Chiral 4-state clock chain, with J₁, J₂ and D₁

An infinite chain has angles φ that are multiples of 90°. The energy is the sum over i of w = J₁·cos(φᵢ − φᵢ₋₁) + J₂·cos(φᵢ − φᵢ₋₂) + D₁·cos(φᵢ − φᵢ₋₁ − 90°). Bound the least energy per site, E₀, over all sequences, for (J₁, J₂, D₁) = (−1, −4, 2), (−3, 1, 1) and (4, 1, 2).

Only the turns φᵢ − φᵢ₋₁ matter. Write each as a digit, in units of 90°. A sequence is a walk v → v′ on 4 states, the last symbol, and w(x) is the cost of appending x. For any function u, u(v′) − u(v) telescopes, so E₀ ≥ min [w + u(v′) − u(v)] over all steps. Any cycle's mean cost is an upper bound, and the best u reaches the minimum mean cycle.

For (−1, −4, 2), no step is cheaper than appending 3 to 1, so E₀ ≥ −4 − 2 = −6. Howard's policy iteration chooses one step p from each state, at first the cheapest. It keeps the best cycle, reroutes the states that miss it, and solves u(v) = w − (cycle mean) + u(v′) along p. The next round takes the steps of least w + u(v′). The table gives each round's p, after rerouting, and its u.

v | w(0) | w(1) | w(2) | w(3) | p₁ | u₁ | p₂ | u₂ | p₃ | u₃
0 | −5 | 2 | 5 | −2 | 0 | 0 | 0 | 0 | 0 | 0
1 | −1 | 6 | 1 | −6 | 0 | 4 | 0 | 4 | 3 | 3
2 | 3 | 2 | −3 | −2 | 0 | 8 | 0 | 8 | 3 | 7
3 | −1 | −2 | 1 | 2 | 1 | 7 | 0 | 4 | 0 | 4

Gaps are relative to the full range of the energy per site, from the minimum to the maximum mean cycle, 11.
Round 1: repeating (0) gives E₀ ≤ −5. The worst step, 3 → 0, gives E₀ ≥ −1 − 7 = −8, a gap of 27%.
Round 2: repeating (0) gives E₀ ≤ −5. A worst step, 1 → 3, gives E₀ ≥ −6 + 4 − 4 = −6, a gap of 9.1%.
Round 3: repeating (0) gives E₀ ≤ −5. Take u = u₃. Then no excess Δ = w + u(v′) − u(v) + 5 is negative:

v | u | Δ(0) | Δ(1) | Δ(2) | Δ(3)
0 | 0 | 0 | 10 | 17 | 7
1 | 3 | 1 | 11 | 10 | 0
2 | 7 | 1 | 3 | 2 | 0
3 | 4 | 0 | 2 | 9 | 7

Δ vanishes along 0 → 0, which repeats (0), so E₀ = J₁ + J₂ = −5. No other cycle ties. A cheapest fault, …(0) 30 (0)…, pays 7 on 0 → 3. Now vary D₁ alone. As E₀ is concave, certificates at the crossings and limits (not shown) prove the whole table.

a ground state | E₀ | range
(1) | 4 + D₁ | D₁ ≤ −9
(0) | −5 | −9 ≤ D₁ ≤ 9
(3) | 4 − D₁ | D₁ ≥ 9

For (−3, 1, 1), no step is cheaper than appending 0 to 2, so E₀ ≥ −3 − 1 = −4.

v | w(0) | w(1) | w(2) | w(3) | p₁ | u₁
0 | −2 | 1 | 2 | −1 | 0 | 0
1 | −3 | 0 | 3 | 0 | 0 | −1
2 | −4 | 1 | 4 | −1 | 0 | −2
3 | −3 | 2 | 3 | −2 | 0 | −1

Round 1: repeating (0) gives E₀ ≤ −2. Take u = u₁. Then no excess Δ = w + u(v′) − u(v) + 2 is negative:

v | u | Δ(0) | Δ(1) | Δ(2) | Δ(3)
0 | 0 | 0 | 2 | 2 | 0
1 | −1 | 0 | 2 | 4 | 2
2 | −2 | 0 | 4 | 6 | 2
3 | −1 | 0 | 4 | 4 | 0

Δ vanishes along 0 → 0, which repeats (0), so E₀ = J₁ + J₂ = −2. Other cycles, such as (3) and (03), have no excess either. In all, 4 steps on 2 states lie on such cycles. The largest eigenvalue of their adjacency matrix is 2, whose logarithm, 0.693, is the residual entropy per site. Now vary D₁ alone.

a ground state | E₀ | range
(1) | D₁ − 1 | D₁ ≤ −1
(0) | −2 | −1 ≤ D₁ ≤ 1
(3) | −1 − D₁ | D₁ ≥ 1

For (4, 1, 2), no step is cheaper than appending 2 to 0, so E₀ ≥ −4 − 1 = −5.

v | w(0) | w(1) | w(2) | w(3) | p₁ | u₁
0 | 5 | 2 | −5 | −2 | 2 | −2
1 | 4 | 1 | −4 | −1 | 2 | −1
2 | 3 | 2 | −3 | −2 | 2 | 0
3 | 4 | 3 | −4 | −3 | 2 | −1

Round 1: repeating (2) gives E₀ ≤ −3. Take u = u₁. Then no excess Δ = w + u(v′) − u(v) + 3 is negative:

v | u | Δ(0) | Δ(1) | Δ(2) | Δ(3)
0 | −2 | 8 | 6 | 0 | 2
1 | −1 | 6 | 4 | 0 | 2
2 | 0 | 4 | 4 | 0 | 0
3 | −1 | 6 | 6 | 0 | 0

Δ vanishes along 2 → 2, which repeats (2), so E₀ = J₂ − J₁ = −3. Other cycles, such as (3) and (23), have no excess either. In all, 4 steps on 2 states lie on such cycles. The largest eigenvalue of their adjacency matrix is 2, whose logarithm, 0.693, is the residual entropy per site. Now vary D₁ alone.

a ground state | E₀ | range
(1) | D₁ − 1 | D₁ ≤ −2
(2) | −3 | −2 ≤ D₁ ≤ 2
(3) | −1 − D₁ | D₁ ≥ 2